Seven quantum particles joined as a network of 14 bonds: bounds from springs

Seven distinguishable particles of mass 1 move in the three-dimensional continuum at zero total momentum. They are bonded along 12, 14, 15, 17, 24, 25, 27, 34, 35, 36, 46, 47, 56, 57, and H = Σpᵢ²/2mᵢ + Σ_bonds v(r), with ħ = 1. Bound the ground-state energy E for v = −1/r and v = r.

Bounds are rounded outwards (lower ones down, upper ones up), and the constants in their formulas in the safe direction; error margins can move even an exact value by one in its last digit. Percentages come from the printed numbers.

If the kinetic energy is at least Σap², with each p conjugate to its bond, then E is at least the sum of the lowest levels e(a) of ap² + v. The naive split divides each particle's 1/2m equally among its bonds. Any springs kr²/2 on the bonds give a split that wastes nothing: if their ground state has ⟨r²⟩ = (3/2)D on a bond, then a = kD²/2 and p = Σₗ⟨rₗ·r⟩pₗ/⟨r²⟩ (optimized Hall–Post). In the tables D, a and e are rounded down in turn, and sums count each bond of a row. For k = 1 the normal modes' z = ω² solve (z − 2)(z − 4)(z − 5)³(z − 7) = 0, and are 2, 4, 5, 5, 5, 7, so Σω = ΣD ≈ 12.77.
bonds | naive a | D | a
12, 17, 27 | 1/8 + 1/8 = 1/4 | 0.894427 | 0.399999
14, 15, 24, 25, 47, 57 | 1/8 + 1/10 = 9/40 | 0.880605 | 0.387732
34, 35, 46, 56 | 1/6 + 1/10 = 4/15 | 0.950313 | 0.451547
36 | 1/6 + 1/6 = 1/3 | 0.999999 | 0.499999

For v = −1/r, scaling gives e(a) = −0.25/a. The best springs obey k ∝ 1/D^(3/2), solved by iteration (0.06 s) and rounded.
bond | naive e | e at k = 1 | tuned k | D | a | e
12 (×3) | −1.0000 | −0.6251 | 1 | 0.89442 | 0.39999 | −0.6251
14 (×6) | −1.1112 | −0.6448 | 1 | 0.89475 | 0.40028 | −0.6246
34 (×4) | −0.9375 | −0.5537 | 0.75 | 1.08113 | 0.43831 | −0.5704
36 | −0.7500 | −0.5001 | 0.65 | 1.19522 | 0.46427 | −0.5385
Summing over bonds gives E ≥ −14.1672 (naive), −8.4590 (k = 1) and −8.4430 (tuned k). Parabolas α + 0.172 kr²/2 that touch v lie above it, so envelope theory gives Σα + (3/2)Σω ≤ −11.2620 + 18.1082 × √0.172, and E ≤ −3.7520. A Gaussian with variances sD has ⟨H⟩ ≤ 4.5271/s − 11.391/√s, so E ≤ −7.1654 at s = 0.632. Write it as exp(−ρ²/4s). Any function of this hyperradius ρ sees at most −1.0061∇² − 46.281/ρ in 18 dimensions, the operator that reproduces those terms, so E ≤ −7.3665.
Thus −8.4430 ≤ E ≤ −7.3665. Relative to the best upper bound, the three splits fall short by 92%, 15% and 15%, and the envelope misses by 49%. Tuning the springs closes 1% of the gap left at k = 1.

For v = r, scaling gives e(a) ≥ 2.3381 a^(1/3). The best springs obey k ∝ 1/√D, solved by iteration (0.05 s) and rounded.
bond | naive e | e at k = 1 | tuned k | D | a | e
12 (×3) | 1.472 | 1.722725 | 0.99 | 0.897122 | 0.398389 | 1.720410
14 (×6) | 1.422 | 1.704931 | 1 | 0.884154 | 0.390864 | 1.709509
34 (×4) | 1.504 | 1.793758 | 0.95 | 0.972230 | 0.448984 | 1.790358
36 | 1.621 | 1.855749 | 0.93 | 1.031421 | 0.494680 | 1.849145
Summing over bonds gives E ≥ 20.585 (naive), 24.428542 (k = 1) and 24.428861 (tuned k). Parabolas α + 0.83 kr²/2 that touch v lie above it, so envelope theory gives Σα + (3/2)Σω ≤ 8.625 + 18.935 × √0.83, and E ≤ 25.876. A Gaussian with variances sD has ⟨H⟩ ≤ 4.7337/s + 21.452 √s, so E ≤ 24.499 at s = 0.58. Functions of its hyperradius see at most −1.0520∇² + 5.1270 ρ in 18 dimensions, so E ≤ 24.485.
Thus 24.428861 ≤ E ≤ 24.485. Relative to the best upper bound, the three splits fall short by 16%, 0.23% and 0.23%, and the envelope misses by 5.7%. Tuning the springs closes under 1% of the gap left at k = 1.